The one-dimensional soft-Coulomb model of [Li–He]³⁺

Two electrons on a continuous line repel by w(r) = 1/√(r² + 1), in atomic units. Fixed nuclei of charges 3 and 2 at x = −2.5 and 2.5 attract each with v(x) = −3/√((x + 2.5)² + 1) − 2/√((x − 2.5)² + 1). E is the lowest singlet, and E′ the lowest triplet. Nuclear repulsion is not included.

Bounds, including those on v and orbital energies, are rounded outwards (lower ones down, upper ones up). Gaps come from the printed numbers.

Cutting the line at ±9 with Neumann conditions can only lower E, and v ≥ −0.630 outside. With one or two electrons out there, their repulsion dropped and the rest bounded as below, the energy is at least −2.740 − 0.630 = −3.370 or −2 × 0.630 = −1.260. So a lower bound for |x| < 9 holds on the whole line, up to −3.370.

At the nuclei, v(−2.5) = −3 − 2/√26 = −3.392 and v(2.5) = −3/√26 − 2 = −2.588. Inside the cuts, orbitals 1 to 7 have energies of at least −2.740, −2.110, −1.811, −1.436, −1.138, −0.891, −0.722. Dropping w gives E ≥ −2 × 2.740 = −5.480.

A preliminary trial state gives E ≤ −4.71. Bazley's inequality w ≥ P[P(w + c)⁻¹P]⁻¹P − c holds for any projection P and shift c > 0. If P keeps the orbital products with energy under the cutoff −4.71 + c, all others stay at or above −4.71, and a finite matrix gives the bound. For the orbitals (1,1) alone, ⟨w⟩ ≈ 0.789 would become 1/1.117 − 0.15 ≈ 0.745 at c = 0.15. The cutoff −4.56 keeps (1,1) and (1,2), where 1/(w + 0.15) ≈ [[1.117, −0.057], [−0.057, 2.683]]. From unrounded entries and orbital energies, H becomes [[−4.7325, 0.0191], [0.0191, −4.6255]], which gives −4.736. The best trial state's main configurations in the first eight orbitals have these uncertified weights.
orbitals | energy | in that matrix's lowest state | in the best trial state (hard-wall orbitals)
(1,1) | −2 × 2.740 = −5.480 | 0.9708 | 0.9388
(1,2) | −2.740 − 2.110 = −4.850 | 0.0292 | 0.0499
(1,4) | −2.740 − 1.436 = −4.176 | left out | 0.0037
(3,3) | −2 × 1.811 = −3.622 | left out | 0.0027
(1,5) | −2.740 − 1.138 = −3.878 | left out | 0.0026
(2,3) | −2.110 − 1.811 = −3.921 | left out | 0.0006
(1,7) | −2.740 − 0.722 = −3.462 | left out | 0.0003
all others | – | under 0.0005 | 0.0014

Rayleigh–Ritz with walls at ±9 gives upper bounds, and gaps are relative to w's effect, 0.766.
c | cutoff | Neumann states | lower | upper | gap | time
0.15 | −4.56 | 2 | −4.736 | −4.697 | 5.1% | 20 ms
0.7 | −4.01 | 5 | −4.720 | −4.701 | 2.5% | 20 ms
1.5 | −3.21 | 14 | −4.7150 | −4.7113 | 0.48% | 20 ms
3 | −1.71 | 44 | −4.71393 | −4.71311 | 0.11% | 20 ms
10 | 5.29 | 239 | −4.713712 | −4.713699 | 0.0017% | 60 ms
So −4.713712 ≤ E ≤ −4.713699. Removing one electron leaves [Li–He]⁴⁺ in [−2.73927, −2.73926], costing 1.974429 to 1.974452.

The same method encloses the other state.
state | bound without w (inside the cuts) | main orbitals and weight | lower | upper | minus E
lowest triplet | −4.850 | (1,2), 98% | −4.625306 | −4.625287 | [0.088393, 0.088425]

Moving the two nuclei gives:
distance | nuclear repulsion | that plus E | E′ − E
4 | 6w(4) = 1.4552 | [−3.49916, −3.49915] | [0.12384, 0.12386]
4.5 | 6w(4.5) = 1.3016 | [−3.51563, −3.51562] | [0.10022, 0.10024]
5 | 6w(5) = 1.1766968 | [−3.537016, −3.537002] | [0.088393, 0.088425]
5.5 | 6w(5.5) = 1.0733 | [−3.56034, −3.56033] | [0.08310, 0.08312]
6.5 | 6w(6.5) = 0.9123 | [−3.60366, −3.60364] | [0.07953, 0.07955]
The total falls at each step outwards.